40 electrons in a three-dimensional parabolic dot

N = 40 electrons have H = Σ½(pᵢ² + rᵢ²) + ΣV(rᵢⱼ) on ℝ³, in oscillator units, with V = 0.25/r for each of 780 pair distances r. This is Hooke's atom with ω = 16 in atomic units. E is the ground-state energy.

Bounds are rounded outwards (lower ones down, upper ones up), and the constants in the tangent and Onsager bounds in the safe direction. Gaps come from the printed numbers.

Filling shells gives 2 × 1.5 + 6 × 2.5 + 12 × 3.5 + 20 × 4.5 = 150 for V = 0, of which 148.5 is internal. Keeping fractions x of the internal kinetic energy and y of the trap leaves 148.5√(xy).

Tangent: convexity in r² gives 1/r ≥ 3/(2 × 3.05) − r²/(2 × 3.05³). Over 780 pairs that uses 40 × 0.25/3.05³ ≤ 0.352453 of the trap, so E ≥ 1.5 + 148.5√0.647547 + 292.5/3.05, at least 216.90.

Pairs: give them 0.05 of the kinetic energy and 0.37 of the trap, as 0.1p²/40 + 0.37r²/80 + 0.25/r each. Its levels are certified to be at least 0.1309 if even and 0.1314 if odd, and the Young diagram [2²⁰] allows the most even pairs, (780 − 360)/2 = 210. So E ≥ 1.5 + 148.5√(0.95 × 0.63) + 210 × 0.1309 + 570 × 0.1314 ≥ 218.77. Giving them everything, as Hall and Post do, yields 184.83.

Onsager: centre a countercharge 40 on the centre of mass, ρ = 0, filling a ball of radius 2.95. Its potential is at least 60(1 − ρ²/26.1075)/2.95, and its self-energy is 960/2.95. Spreading each electron in a ball of radius 2.95/∛40 costs at most 0.9∛40/2.95. As field energy is positive, ΣV + 0.38953 × ½Σρᵢ² ≥ 0.25 × (488.135 − 41.736) up to rounding, so E ≥ 1.5 + 148.5√0.61047 + 111.599, at least 229.12.

From above, take the closed-shell determinant at internal frequency Ω. By relative quanta q, with 1/r in units of √(Ω/2π):
q | pairs | ⟨1/r⟩ | product
0 | 55 | 2 | 110.000
1 | 1035/4 | 4/3 | 345.000
2 | 375/4 | 7/6 | 109.375
3 | 465/2 | 1 | 232.500
4 | 105/2 | 11/12 | 48.125
5 | 315/4 | 5/6 | 65.625
6 | 35/4 | 25/32 | 6.836
The sum is 917.461, so the energy is 1.5 + 74.25(Ω + 1/Ω) + 91.503√Ω, and Ω = 0.77 gives E ≤ 235.40.

Relative to the shift 235.40 − 150, the gaps are 22% for the tangent, 19% for pairs and 7.4% for Onsager, so 229.12 ≤ E ≤ 235.40.

For other N:
N | free | tangent point | tangent bound | radius | Onsager | Ω | upper
20 | 60 | 2.7 | 78.41 | 2.6 | 80.90 | 0.83 | 83.47
39 | 145.5 | 3.05 | 209.26 | 2.95 | 220.82 | 0.77 | 226.91
41 | 155.5 | 3.1 | 225.41 | 2.95 | 238.29 | 0.76 | 244.79
80 | 380 | 3.6 | 616.76 | 3.45 | 667.49 | 0.7 | 682.85